Temple's bound for an excited level of HeH₅⁶⁺ as a piece of the simple cubic lattice

Nuclei 1–6, of charges 1, 2, 1, 1, 1, 1, are fixed at (0,1,1), (1,0,0), (1,1,0), (1,1,1), (1,2,0) and (2,1,1), in units of 1.2. An electron in ℝ³, at distances r₁, …, r₆ from them, has H = −½Δ − 1/r₁ − 2/r₂ − 1/r₃ − 1/r₄ − 1/r₅ − 1/r₆ in atomic units. We enclose the lowest level E that transforms like x under Cs, about the centroid, from a trial function's mean ⟨H⟩ and variance σ².

Bounds are rounded outwards (lower ones down, upper ones up), and gaps come from the printed numbers. Each basis's ⟨H⟩ and Eckart's numerator are rounded up, and ρ and Eckart's denominator down.

The point group Cs makes the sites within {1,6} equivalent. The distances, which the sums use unrounded, are
site | to 1 | to 2 | to 3 | to 4 | to 5 | to 6 | others' charge/distance, summed
1 | 0 | 2.08 | 1.70 | 1.2 | 2.08 | 2.4 | 3.28
2 | 2.08 | 0 | 1.2 | 1.70 | 2.4 | 2.08 | 2.80
3 | 1.70 | 1.2 | 0 | 1.2 | 1.2 | 1.70 | 4.51
4 | 1.2 | 1.70 | 1.2 | 0 | 1.70 | 1.2 | 4.27
5 | 2.08 | 2.4 | 1.2 | 1.70 | 0 | 2.08 | 3.22

All trial functions below have E's symmetry. If ρ is at most the next level of that symmetry, then ⟨(H−E)(H−ρ)⟩ ≥ 0, so E ≥ ⟨H⟩ − σ²/(ρ − ⟨H⟩) once ⟨H⟩ < ρ. Birman–Schwinger with N Sturmian shells on each of the 6 sites and a bounded tail certifies these floors under the first three such levels:
N | lowest | second | third | time
2 | −4.63 | −3.68 | −3.31 | 60 ms
4 | −3.53 | −2.53 | −2.27 | 60 ms
6 | −3.49 | −2.44 | −2.23 | 0.1 s
8 | −3.48 | −2.42 | −2.22 | 0.4 s
11 | −3.471 | −2.416 | −2.217 | 3.4 s
So take ρ = −2.42.

As a first trial function u, add up
4e^(−0.3rᵢ²) + 10e^(−1.5rᵢ²) + 2e^(−10rᵢ²) for i = 1, and its negative for i = 6.
With T = −½Δ and V = T − H, normalized u has ⟨T⟩ = 1.323, ⟨V⟩ = 4.501, ‖Tu‖² = 3.817, 2⟨Tu,Vu⟩ = 15.933 and ⟨V²⟩ = 23.132. So ⟨H⟩ is in [−3.179, −3.178] and σ² = ‖Hu‖² − ⟨H⟩² ≈ 3.817 − 15.933 + 23.132 − 10.103, from unrounded integrals, is at most 0.914, which gives E ≥ −3.179 − 0.914/0.758 ≥ −4.39.

Now give each site Gaussians with exponents 0.03×2.5ʲ, j = 0–32 for s, 0–16 for p, 0–7 for d and 2–5 for f, and keep their combinations of that symmetry; the interval integrals take 25 s. Temple uses the Ritz vector, and Lehmann's bound is Temple's maximized over the basis, which grows in j or in angular momentum, whichever gives the smaller σ². The split is the percentage of σ² within 0.06 of a site, from 0.06 to 0.6, and beyond 0.6 (uncertified).
basis | size | ⟨H⟩ | σ² ≤ | split | Temple | Lehmann | its gap/(−E)
s, j≤4 | 5 | −3.201 | 1.10 | 25/43/32 | −4.61 | −4.41 | 35%
sp, j≤4 | 40 | −3.438 | 0.608 | 33/52/15 | −4.04 | −3.73 | 8.4%
sp, j≤7 | 64 | −3.459 | 0.278 | 70/15/15 | −3.73 | −3.60 | 4.1%
sp, j≤11 | 96 | −3.4601 | 0.0922 | 45/11/44 | −3.549 | −3.534 | 2.1%
spd, j≤11 | 200 | −3.4680 | 0.0421 | 95/2/3 | −3.509 | −3.484 | 0.46%
spd, j≤16 | 240 | −3.46805 | 0.00587 | 70/6/24 | −3.4737 | −3.4730 | 0.14%
spd, j≤21 | 245 | −3.46805 | 0.00223 | 22/16/62 | −3.4702 | −3.4699 | 0.053%
spdf, j≤21 | 321 | −3.468192 | 0.000478 | 88/3/9 | −3.46865 | −3.46863 | 0.013%
spdf, j≤26 | 326 | −3.4681925 | 0.000102 | 43/13/44 | −3.468290 | −3.468281 | 0.0026%
spdf, j≤32 | 332 | −3.4681925 | 6.17×10⁻⁵ | 6/21/73 | −3.468252 | −3.468244 | 0.0015%
In the last row Temple's bound is 6.17×10⁻⁵/1.05 ≈ 5.9×10⁻⁵ under ⟨H⟩, and beats the Sturmian floor −3.471.

Raising the top exponent from 715 to 69849 divides σ² by 7.2 and lifts Temple's bound by 0.035, while the unrounded ⟨H⟩ moves by 2×10⁻⁶. In the row spd, j≤11, Lehmann's vector cuts Temple's error, measured from −3.4681925, 2.6-fold although only 52% of it is the wanted state; 48% is the last row's second Ritz state, at −2.41.

Leaving out some of the 332 functions moves the two unrounded bounds as follows:
left out | ⟨H⟩ rises by | Lehmann falls by
j>11 | 2.1×10⁻⁶ | 0.012
exponents up to 0.075 | 2.0×10⁻⁷ | 1.1×10⁻⁶
p | 0.0032 | 0.024
d | 0.0043 | 0.018
f | 0.00014 | 0.0012
those on {1,6} | 0.022 | 0.039
those on {2} | 0.0012 | 0.0022
those on {3} | 0.00042 | 0.0039
those on {4} | 0.00034 | 0.0061
those on {5} | 6.9×10⁻⁵ | 0.00095

The second level's floor from N = 2, −3.68, is under E itself and can't serve as ρ. With ρ = −2.53 from N = 4, Temple's last gap would be 6.6×10⁻⁵ in place of 5.9×10⁻⁵. Lehmann's method with two levels under ρ = −2.22 gives E ≥ −3.468236. Its floor for the second level of this symmetry, with the second Ritz value, puts that level in [−2.41339, −2.41304], which is [1.05480, 1.05520] above E. By Eckart's inequality, at most (⟨H⟩ − E)/(ρ − E) ≤ 4.4×10⁻⁵/1.04 ≤ 4.3×10⁻⁵ of the last Ritz vector's squared norm lies outside the true state. Altogether −3.468236 ≤ E ≤ −3.4681925.